Which solvable potential comes closest to the attractive Hellmann potential?

In the continuum in three dimensions, H = −½∇² + V(r) in atomic units, with V(r) = −(1 + 4e^(−r))/r. With n radial nodes, bound the levels (n = 0, ℓ = 0), (n = 1, ℓ = 0), (n = 0, ℓ = 2) and (n = 1, ℓ = 1) by pointwise comparison with solvable potentials. Errors, in brackets, are relative to the binding energy.

Bounds are rounded outwards (lower ones down, upper ones up). Errors and the gap come from the printed numbers.

Let U be V plus the centrifugal term. If U − W ≥ c everywhere, min–max puts each level above c plus W's level, and U − W ≤ c puts it below. Each c is proved in interval arithmetic, for rounded parameters. Only some of the forms tried are listed. On each side the last is the best, leaving aside any that barely improves on a simpler one. Errors are measured from the middle of the node count's interval.

For n = 0, ℓ = 0, U = −(1 + 4e^(−r))/r, and a validated node count gives −9.0347 < E < −9.0346.
- The Coulomb form, W = ½[s(s − 1)/r² − b/r], has the level ½[−b²/(2n + 2s)²]. With s = 1 and b = 10: W = −5/r and U − W ≥ 0, tightest at r = ∞. Adding ½[−(10/2)²] ≈ −12.500 gives E ≥ −12.50 (38%).
- Kratzer, with s = 0.93 and b = 8.59: W = −0.03255/r² − 4.295/r and U − W ≥ 0, tightest at r ≈ 0.094 and ∞. Adding ½[−(8.59/1.86)²] ≈ −10.664 gives E ≥ −10.67 (18%).
- The Eckart form, W = ½[s(s − 1)α²/sinh²(αr) − bα coth(αr)], has the level ½[−b²/(2n + 2s)² − α²(n + s)²] if b > 2α(n + s)². With α = 0.98, s = 1 and b = 10: W = −4.9 coth(0.98r) and U − W ≥ 3.9304, tightest at r ≈ 0.38. Adding ½[−(10/2)² − 0.98²] ≈ −12.9802 gives E ≥ −9.050 (0.17%).
- Coulomb, with s = 1 and b = 9.86: W = −4.93/r and U − W ≤ 3.276, tightest at r ≈ 0.20. Adding ½[−(9.86/2)²] ≈ −12.152 gives E ≤ −8.87 (1.8%).
- Eckart, with α = 0.73, s = 1 and b = 9.93: W = −3.62445 coth(0.73r) and U − W ≤ 3.6266, tightest at r ≈ 0.20 and ∞. Adding ½[−(9.93/2)² − 0.73²] ≈ −12.5921 gives E ≤ −8.965 (0.77%).
- From above, the search found no gain from moving s away from 1 in the Coulomb form.
The gap is 0.94%. This is how far the two best curves lie from U:
r | 0.058 | 0.14 | 0.27 | 0.49 | 0.78
probability inside r | 2% | 16% | 49% | 85% | 98%
Eckart, below | 0.049 | 0.026 | 0.005 | 0.004 | 0.049
Eckart, above | 0.293 | 0.021 | 0.013 | 0.107 | 0.221

For n = 1, ℓ = 0, U = −(1 + 4e^(−r))/r, and a validated node count gives −0.8286 < E < −0.8285.
- Eckart, with α = 0.77, s = 0.99 and b = 9.79: W = −0.002934855/sinh²(0.77r) − 3.76915 coth(0.77r) and U − W ≥ 3.3391, tightest at r ≈ 1.4. Adding ½[−(9.79/3.98)² − 1.5323²] ≈ −4.1993 gives E ≥ −0.861 (3.9%).
- Coulomb, with s = 1 and b = 7.85: W = −3.925/r and U − W ≤ 1.4536, tightest at r ≈ 1.0. Adding ½[−(7.85/4)²] ≈ −1.9257 gives E ≤ −0.472 (43%).
- Eckart, with α = 0.57, s = 1 and b = 9.14: W = −2.6049 coth(0.57r) and U − W ≤ 2.6075, tightest at r ≈ 0.76 and ∞. Adding ½[−(9.14/4)² − 1.14²] ≈ −3.2604 gives E ≤ −0.652 (21%).

For n = 0, ℓ = 2, U = −(1 + 4e^(−r))/r + 3/r², and a validated node count gives −0.058574 < E < −0.058573.
- Kratzer, with s = 2.01 and b = 1.06: W = 1.01505/r² − 0.53/r and U − W ≥ −0.02794, tightest at r ≈ 1.4 and 8.3. Adding ½[−(1.06/4.02)²] ≈ −0.034764 gives E ≥ −0.0628 (7.2%).
- The Pöschl–Teller form, W = ½[α²s(s − 1)/sinh²(αr) − α²b(b + 1) sech²(αr)], has the level ½[−α²(b − s − 2n)²] if b > s + 2n. With α = 0.095, s = 1.49 and b = 3.61: W = 0.00329457625/sinh²(0.095r) − 0.07509747625 sech²(0.095r) and U − W ≥ −0.038961, tightest at r ≈ 6.3 and 13. Adding ½[−(0.095·2.12)²] ≈ −0.020281 gives E ≥ −0.05925 (1.2%).
- The oscillator form, W = ½[s(s − 1)/r² + b²r²], has the level ½[b(4n + 2s + 1)]. With s = 3 and b = 0.0233: W = 3/r² + 0.000271445r² and U − W ≤ −0.12236, tightest at r ≈ 12. Adding ½[0.0233·7] ≈ 0.08155 gives E ≤ −0.0408 (30%).
- Pöschl–Teller, with α = 0.079, s = 3 and b = 6.83: W = 0.018723/sinh²(0.079r) − 0.16688090745 sech²(0.079r) and U − W ≤ 0.00006, tightest at r ≈ 10 and ∞. Adding ½[−(0.079·3.83)²] ≈ −0.04577 gives E ≤ −0.0457 (22%).
- Coulomb, with s = 3 and b = 2.01: W = 3/r² − 1.005/r and U − W ≤ 0.00051, tightest at r ≈ 9.0. Adding ½[−(2.01/6)²] ≈ −0.05611 gives E ≤ −0.0556 (5.1%).

For n = 1, ℓ = 1, U = −(1 + 4e^(−r))/r + 1/r², and a validated node count gives −0.1050 < E < −0.1049.
- Pöschl–Teller, with α = 0.69, s = 0.96 and b = 3.07: W = −0.00914112/sinh²(0.69r) − 2.974410945 sech²(0.69r) and U − W ≥ −0.1597, tightest at r ≈ 0.46 and 4.3. Adding ½[−(0.69·0.11)²] ≈ −0.0029 gives E ≥ −0.163 (55%).
- Eckart, with α = 0.37, s = 1.65 and b = 5.89: W = 0.073412625/sinh²(0.37r) − 1.08965 coth(0.37r) and U − W ≥ 0.9705, tightest at r ≈ 0.56 and 5.5. Adding ½[−(5.89/5.3)² − 0.9805²] ≈ −1.0982 gives E ≥ −0.128 (22%).
- Coulomb, with s = 2 and b = 2.01: W = 1/r² − 1.005/r and U − W ≤ 0.0006, tightest at r ≈ 9.0. Adding ½[−(2.01/6)²] ≈ −0.0561 gives E ≤ −0.055 (48%).

By these comparisons, the step from (n = 1, ℓ = 1) up to (n = 0, ℓ = 2) is between −0.005 and 0.073, which leaves their order open.